Choosing moments to bound the energy of a six-site piece of the square lattice in the extended Hubbard model

The sites, with one orbital each, lie on a square grid:

 1   2
 3   4   5
     6

The six nearest-neighbour bonds are 1–2, 3–4–5, 1–3, 2–4 and 4–6. The Hamiltonian is H = −t Σ hᵢⱼ + U Σ nᵢ↑nᵢ↓ + V Σ (nᵢ − 1)(nⱼ − 1), where hᵢⱼ = Σσ (c†ᵢσ cⱼσ + h.c.) hops along a bond. Here t = 1, U = 8 and V = 1.5 on the bonds, so energies are in units of t.

E₀ is the lowest energy of this finite lattice model with six electrons. Which of 12 families of constraints raise a lower bound on it most?

Bounds are rounded outwards (lower ones down, upper ones up). Unless stated otherwise, gaps and percentages come from the printed numbers.

The one-electron levels are ±2.288, ±0.874 and 0 (twice), so six free electrons leave an open shell, with two in the two orbitals at 0, at a total of −6.32. With the interaction, the best determinant found, with Sᶻ = 1, gives E₀ ≤ −1.7379, and a Lanczos vector of spin 1 over 400 determinants gives E₀ ≤ −2.1073. Their difference, 0.3694, serves as the correlation energy.

A ground state makes the matrix ⟨A†B⟩ positive semidefinite for A, B in any list of operators, and has ⟨A†(Σnᵢ − 6)⟩ = 0, so the least ⟨H⟩ under these conditions is a lower bound. The first list has 1, cᵢσ, nᵢ, nᵢ↑nᵢ↓, cᵢ↑cᵢ↓, the spins Sᵢ and their adjoints. Averaging over spin rotations, particle–hole conjugation and the four permutations of the sites that preserve H leaves 40 unknown moments, and the bound is −6.3246, which up to rounding is no better than dropping the interaction. No state has the optimal moments found. They make site 4 empty, single and double with probabilities p₀ = 0.000, p₁ = 1.000 and p₂ = 0.000, for which Cauchy–Schwarz limits √(⟨h₂₄⟩² + ⟨h₃₄⟩² + ⟨h₄₅⟩² + ⟨h₄₆⟩²) to √(8p₁)(√p₀ + √p₂) = 0.00, yet they have √(0.632² + 0.632² + 1.265² + 1.265²) = 2.00.

At site 4 the equations of motion are
  [c₄↑, H] = −c₂↑ − c₃↑ − c₅↑ − c₆↑ + 8n₄↓c₄↑ + φc₄↑,
  [n₄↓c₄↑, H] = 8n₄↓c₄↑ + φn₄↓c₄↑ − (n₄↓c₂↑ − S⁻₄c₂↓ + c†₂↓c₄↑c₄↓) − (n₄↓c₃↑ − S⁻₄c₃↓ + c†₃↓c₄↑c₄↓) − (n₄↓c₅↑ − S⁻₄c₅↓ + c†₅↓c₄↑c₄↓) − (n₄↓c₆↑ − S⁻₄c₆↓ + c†₆↓c₄↑c₄↓),
where φ = 1.5(n₂ − 1) + 1.5(n₃ − 1) + 1.5(n₅ − 1) + 1.5(n₆ − 1) is the potential of the other sites.
They suggest some of these 12 candidates, each taken together with adjoints, spin-rotated images and i ↔ j:
- Hubbard operators: nᵢ↓cᵢ↑ on the 6 sites
- hops: Σσ c†ᵢσ cⱼσ on the 6 bonds
- triplet pairs: cᵢ↑cⱼ↑ on the 6 bonds
- spin-dressed electrons: Sᶻᵢcⱼ↑ + S⁻ᵢcⱼ↓ on the 6 bonds
- charge-dressed electrons: nᵢcⱼ↑ on the 6 bonds
- pair-dressed holes: c†ⱼ↓cᵢ↑cᵢ↓ on the 6 bonds
- assisted hops: Σσ (nᵢ,−σ − ½)c†ᵢσ cⱼσ on the 6 bonds
- distant hops: c†ᵢσ cₖσ′ on the 7 pairs i, k two bonds apart
- distant pairs: cᵢσ cₖσ′ on the 7 pairs i, k two bonds apart
- three-site operators: the spin-½ parts of c†cc, one factor per site, on the 9 connected triples
- two-site density matrices: ρ ⪰ 0 on the 6 bonds
- stationarity conditions: ⟨[H, A†B]⟩ = 0, true of any eigenstate, for A and B of the form cᵢ↑ or nᵢ↓cᵢ↑

Each round tries every candidate left. The table gives the share of the remaining gap that it closes, and the best is kept. A row ends when its family is kept. We stop after six rounds. Figures for sets whose bounds aren't printed use unrounded values.

candidate | round 1 | round 2 | round 3 | round 4 | round 5 | round 6
Hubbard operators | 75%
hops | 54% | 16% | 0% | 0% | 0% | 0%
triplet pairs | 0% | 0% | 0% | 0% | 0% | 0%
spin-dressed electrons | 0% | 41% | 49%
charge-dressed electrons | 67% | 46%
pair-dressed holes | 46% | 5% | 31% | 17% | 10%
assisted hops | 47% | 0.3% | 1% | 4% | 0.1% | 1%
distant hops | 0% | <0.1% | 7% | 66% | 1% | 1%
distant pairs | 0% | 0% | 0% | 53% | 0% | 0%
three-site operators | 0% | 8% | 44% | 88%
two-site density matrices | 44% | 7% | 1% | 0.2% | 0.2% | 0%
stationarity conditions | 0% | 0% | 0.2% | 1% | 4% | 3%

round | added | moments | largest block | seconds for the kept set | E₀ ≥ | gap/correlation energy
1 | Hubbard operators | 50 | 8 | 0.05 | −3.1651 | 286%
2 | charge-dressed electrons | 77 | 14 | 0.06 | −2.6831 | 156%
3 | spin-dressed electrons | 112 | 20 | 0.06 | −2.4019 | 80%
4 | three-site operators | 255 | 41 | 0.2 | −2.1439 | 9.9%
5 | pair-dressed holes | 286 | 47 | 0.2 | −2.1402 | 8.9%
6 | stationarity conditions | 290 | 47 | 0.2 | −2.1393 | 8.7%

The spin-dressed electrons work together with the Hubbard operators: they raise the bound by under 0.001 in round 1, but by 0.438 in round 2. Once the Hubbard operators are in, the gain from charge-dressed electrons falls from 2.845 to 0.4820. Leaving one family out of the final set multiplies its gap by 1.40 (Hubbard operators), 12 (charge-dressed electrons), 6.3 (spin-dressed electrons), 7.2 (three-site operators), 1.10 (pair-dressed holes) and 1.03 (stationarity conditions).

Here are some uncertified moments of the optima found, beside the symmetry-averaged trial state's. Spin correlations are left out where the energy needn't fix them yet.

moment | round 1 | round 2 | round 6 | trial state
⟨n₁↑n₁↓⟩ | 0.068 | 0.053 | 0.047 | 0.048
⟨n₂↑n₂↓⟩ | 0.055 | 0.043 | 0.041 | 0.040
⟨n₄↑n₄↓⟩ | 0.097 | 0.086 | 0.075 | 0.074
⟨n₅↑n₅↓⟩ | 0.028 | 0.023 | 0.025 | 0.025
⟨h₁₂⟩ | 0.915 | 0.815 | 0.705 | 0.704
⟨h₂₄⟩ | 0.691 | 0.614 | 0.519 | 0.491
⟨h₄₅⟩ | 0.847 | 0.770 | 0.674 | 0.683
⟨S₁·S₂⟩ | – | – | −0.424 | −0.425
⟨S₂·S₄⟩ | – | – | −0.264 | −0.240
⟨S₄·S₅⟩ | – | – | −0.352 | −0.359

With the multipliers checked in interval arithmetic, the families kept give −2.1393 ≤ E₀ ≤ −2.1073. For other values of V, here is the bracket with the first list and Hubbard operators, and the share of it that one more family closes.

V | 0 | 1 | 2 | 4 | 8
E₀ ≤ | −1.797 | −1.994 | −2.232 | −2.925 | −16.625
E₀ ≥ | −2.444 | −2.888 | −3.491 | −6.434 | −18.227
hops | 0% | 12% | 20% | 32% | 48%
triplet pairs | 0% | 0% | 0% | 0% | 0%
spin-dressed electrons | 61% | 48% | 35% | 15% | 16%
charge-dressed electrons | 20% | 39% | 51% | 65% | 81%
pair-dressed holes | 5% | 6% | 4% | 2% | 8%
assisted hops | 0% | 0.2% | 0.4% | 18% | 11%
distant hops | 0% | 0% | 0% | 1% | 4%
distant pairs | 0% | 0% | 0% | 0% | 0%
three-site operators | 10% | 9% | 6% | 2% | 23%
two-site density matrices | 0% | 5% | 9% | 36% | 15%
stationarity conditions | 0% | 0% | 0% | 0% | 0%